How many s, p, d, f and g electrons does Am⁸⁺ have?

The americium ion Am⁸⁺ has 87 electrons and a fixed nucleus, with H = Σᵢ(−½∇ᵢ² − 95/rᵢ) + W (continuum, nonrelativistic, atomic units), where W sums 1/rᵢⱼ over 3741 pairs. Let n count the electrons with orbital angular momentum l. Bound ⟨n⟩ in an exact ground state, of energy E.

Bounds are rounded outwards (lower ones down, upper ones up). The gap and percentages come from the printed numbers.

The Hartree–Fock determinant [Xe] 4f¹⁴ 5d¹⁰ 5f⁴ 6s² 6p³ ⁸I° gives E ≤ −27680. So for any number t, a lower bound L on H + tn gives, in the ground state, t⟨n⟩ ≥ L − E ≥ L + 27680. Smearing the 87 electrons to Gaussians of width s lowers their repulsion, and their difference from a screening charge (charges q shaped like exp(−r²/a²)) has a positive Coulomb energy. Dropping that square gives Onsager's inequality W ≥ Σᵢu(rᵢ) − D, with u(r) = maxₛ[Σq erf(r/√(a² + s²))/r − 1/(√(2π)s)] and D = ΣΣqq′/√(π(a² + a′²)). That leaves independent electrons, whose lowest levels we add up. At t = 0, (q, a) = (3.6, 0.022), (14.4, 0.078), (35.7, 0.24), (32.4, 0.69) gives D ≤ 10378.58 (the unrounded sum of self-energies near 235, 1061, 2119, 607 and cross terms near 722, 602, 191, 2299, 758, 1787). At a few radii, with one term for each Gaussian and the smeared electron's self-energy last, adding the terms as rounded:

r | best s | u(r) | screened charge 95 − ru
0.01 | 0.012 | 154 + 205 + 168 + 53 − 33 = 547 | 89.5
0.03 | 0.016 | 106 + 195 + 167 + 53 − 25 = 496 | 80.1
0.1 | 0.035 | 36.0 + 129.9 + 157.1 + 52.5 − 11.4 = 364.1 | 58.6
0.3 | 0.083 | 12.0 + 48.0 + 107.7 + 49.5 − 4.8 = 212.4 | 31.3
1 | 0.30 | 3.60 + 14.40 + 35.69 + 30.45 − 1.33 = 82.81 | 12.2
3 | 1.2 | 1.20 + 4.80 + 11.89 + 10.78 − 0.33 = 28.34 | 10.0

Lower bounds on the filled levels of −½∇² − 95/r + u are 1s² −3981.47, 2s² −703.37, 2p⁶ −683.16, 3s² −184.22, 3p⁶ −173.88, 3d¹⁰ −154.06, 4s² −50.98, 4p⁶ −46.06, 4d¹⁰ −36.73, 4f¹⁴ −23.79, 5s² −14.62, 5p⁶ −12.63, 5d¹⁰ −9.08, 6s² −5.52, 5f⁷ −4.89, so E ≥ −17740.73 − 10378.58 ≥ −28120. That gap, 440 or 1.6% of the upper bound's size, gets divided by t, so t can't be small, while a large t distorts the atom.

The term tn shifts every level of one l by t, so t > 0 bounds the count from below and t < 0 from above. Each time the screening is refitted and the levels are refilled. An l that the determinant leaves empty is only lowered. The table has the best t tried from a round series, and, if that gives information, a smaller and a larger one.

l | t | L | count
s | 100 | −27405 | ≥ 2.7
s | 200 | −26838 | ≥ 4.2
s | 500 | −25638 | ≥ 4.0
s | −20 | −28511 | ≤ 41.6
s | −50 | −29519 | ≤ 36.8
s | −100 | −31809 | ≤ 41.3
p | 70 | −26959 | ≥ 10.3
p | 150 | −25999 | ≥ 11.2
p | 300 | −24882 | ≥ 9.3
p | −20 | −28854 | ≤ 58.7
p | −50 | −30261 | ≤ 51.7
p | −100 | −33307 | ≤ 56.3
d | 20 | −27675 | ≥ 0.2
d | 50 | −27179 | ≥ 10.0
d | 100 | −26679 | ≥ 10.0
d | −20 | −28931 | ≤ 62.6
d | −50 | −30470 | ≤ 55.8
d | −100 | −33656 | ≤ 59.8
f | 3000 | −27700 | ≥ −0.1 (no information)
f | −20 | −28773 | ≤ 54.7
f | −50 | −30038 | ≤ 47.2
f | −100 | −32826 | ≤ 51.5
g | −15 | −28289 | ≤ 40.6
g | −30 | −28688 | ≤ 33.6
g | −70 | −30274 | ≤ 37.1

With the s levels raised by 200, (q, a) = (3.3, 0.021), (12.8, 0.073), (32.4, 0.22), (37.9, 0.67) gives D ≤ 10040.99 and, per electron, the lower bounds 1s² −3791.45, 2p⁶ −692.35, 2s² −512.19, 3p⁶ −180.28, 3d¹⁰ −161.01, 4p⁶ −49.59, 4d¹⁰ −40.37, 4f¹⁴ −27.60, 5p⁶ −13.42, 5d¹⁰ −9.73, 5f¹⁴ −5.22, 6p −4.86, so H + tn ≥ −16796.56 − 10040.99 ≥ −26838. Compared with t = 0, the filling has 7 more in 5f and 1 more in 6p, with 2 fewer in 3s, 2 fewer in 4s, 2 fewer in 5s and 2 fewer in 6s. Hence the s count is ≥ (−26838 + 27680)/200 ≥ 4.2.

With the p levels lowered by 50, (q, a) = (4.4, 0.024), (18.7, 0.093), (34.8, 0.3), (25.6, 1.8) gives D ≤ 8377.42 and, per electron, the lower bounds 1s² −4012.89, 2p⁶ −765.45, 2s² −735.80, 3p⁶ −255.57, 3s² −215.87, 3d¹⁰ −186.01, 4p⁶ −122.85, 5p⁶ −81.40, 4s² −77.69, 6p⁶ −65.11, 4d¹⁰ −63.85, 7p⁶ −57.62, 8p⁶ −54.19, 9p⁶ −52.65, 4f¹¹ −51.86, so H + tn ≥ −21882.60 − 8377.42 ≥ −30261. Compared with t = 0, the filling has 6 more in 6p, 6 more in 7p, 6 more in 8p and 6 more in 9p, with 3 fewer in 4f, 2 fewer in 5s, 10 fewer in 5d, 7 fewer in 5f and 2 fewer in 6s. Hence the p count is ≤ (−30261 + 27680)/(−50) ≤ 51.7.

With the f levels lowered by 50, (q, a) = (4.8, 0.026), (18.8, 0.1), (34.4, 0.29), (27.5, 1.2) gives D ≤ 9120.37 and, per electron, the lower bounds 1s² −4008.19, 2s² −725.94, 2p⁶ −706.17, 3s² −203.39, 3p⁶ −193.18, 3d¹⁰ −173.78, 4f¹⁴ −90.30, 4s² −66.87, 5f¹⁴ −63.63, 4p⁶ −62.02, 6f¹⁴ −55.09, 4d⁹ −52.92, so H + tn ≥ −20917.36 − 9120.37 ≥ −30038. Compared with t = 0, the filling has 7 more in 5f and 14 more in 6f, with 1 fewer in 4d, 2 fewer in 5s, 6 fewer in 5p, 10 fewer in 5d and 2 fewer in 6s. Hence the f count is ≤ (−30038 + 27680)/(−50) ≤ 47.2.

Taking the best rows, and that each count lies between 0 and 87:

l | determinant | certified
s | 2 + 2 + 2 + 2 + 2 + 2 | 4.2 to 36.8
p | 6 + 6 + 6 + 6 + 3 | 11.2 to 51.7
d | 10 + 10 + 10 | 10.0 to 55.8
f | 14 + 4 | 0.0 to 47.2
g | 0 | 0.0 to 33.6

The lower bounds account for 25.4 of the 87 electrons, or 29%. The table shows a positive mean count for s, p and d, and leaves that open for f and g.